Stark shift of singlet GeBr₂ at 2 kV/cm

Treat singlet GeBr₂ as a rigid rotor with principal axes a, b and c, ignoring nuclear spin. Its calculated dipole (B3LYP/def2-TZVPPD) is 1.99 D along the b axis. With no angular momentum about the field, a state is a function of the field's direction n = (x, y, z) in the frame (a, b, c). In GHz, with its rounded rotational constants, a coupling of 0.5034 per D·kV/cm and L = −i n×∇ on the unit sphere,

H = 4.52 L_x² + 0.943 L_y² + 0.78 L_z² − 2y.

Bound its lowest eigenvalue E, and how well 2 kV/cm orients the dipole. All claims are about this model, not about experiment.

Bounds, including derived ones and any figure marked "at least", are rounded outwards (lower ones down, upper ones up). Gaps and percentages come from the printed bounds.

The field term alone gives E ≥ −2. To use the kinetic energy, take Barta's bound E ≥ min Hψ/ψ with ψ = exp(k·n). The linear part of this local energy is (5.3k_y − 2)y, when k_x = k_z = 0, and the rest is −4.52(n×k)_x² − 0.943(n×k)_y² − 0.78(n×k)_z². Cancelling the linear part, with k ≈ (0, 0.377, 0), proves E ≥ −0.644. The better choice k = (0, 0.3, 0) has

Hψ/ψ ≈ −0.41y − 0.0702x² − 0.4068z².

Add 0.407(x² + y² + z² − 1), which is zero, and complete the squares:

0.3368x² + 0.407(y − 0.5037)² + 0.0002z² − 0.5103.

Done in exact fractions, this gives E ≥ −0.511.

From above, k = (0, 0.36, 0) has |⟨n⟩| = coth 2|k| − 1/(2|k|) = 0.232095, with |k| = 0.360000, and energy (0.232095/0.360000)(2.65·0.36² − 2·0.36). Hence E ≤ −0.2427.

For a convergent ladder, keep the spherical harmonics up to J, and within the rest replace the field term by its minimum, −2. That lowers H and leaves only shell J + 1 coupled; higher shells lie above 0.78(J + 2)(J + 3) − 2. At J = 0 the coupled levels solve E = −2²/[3(3.300 − E)], the rest of shell 1 lies at −0.277 and 3.463, and the bound is the least of all these.

J | lower | Ritz (upper) | gap/|E| | time
0 | −0.37 | 0 | 151% | 6 ms
1 | −0.2461 | −0.2406 | 2.2% | 6 ms
2 | −0.244553 | −0.244518 | 0.014% | 6 ms
3 | −0.24454764 | −0.24454754 | 4.1×10⁻⁵% | 8 ms
4 | −0.24454763 | −0.24454762 | 4.1×10⁻⁶% | 7 ms

So the exponentials miss E by 109% from below and 0.76% from above, and the ladder passes them at J = 0 and J = 2. Second-order perturbation theory, −(2²/5.3)/3 = −0.25157, is too low by at least 0.0070. Harmonic libration about the field, with quanta 1.766 and 4.252, gives half their sum less 2, or 1.009, too high by at least 1.2.

E is concave in the field, and its slope against the relative field is −2⟨cos⟩, for the angle between dipole and field. At 1.98 and 2.02 kV/cm it is at least −0.239811 and −0.249328, against at most −0.244547 midway. So (−0.239811 + 0.244547)/0.01 ≤ 2⟨cos⟩ ≤ (−0.244547 + 0.249328)/0.01, and for singlet GeBr₂ ⟨cos⟩ lies in [0.2368, 0.2391]. The next eigenvalue of this H, 1.723 above E without a field, lies in [1.607207, 1.607208] by the last row's matrices, which is 1.85175 to 1.85176 above it.

Gaps and ratios use the printed bounds unless stated. Intermediate decimals and uncertified values are each rounded from full precision. The comparisons with E use the table's best bounds, which are tighter than the worked exponentials'.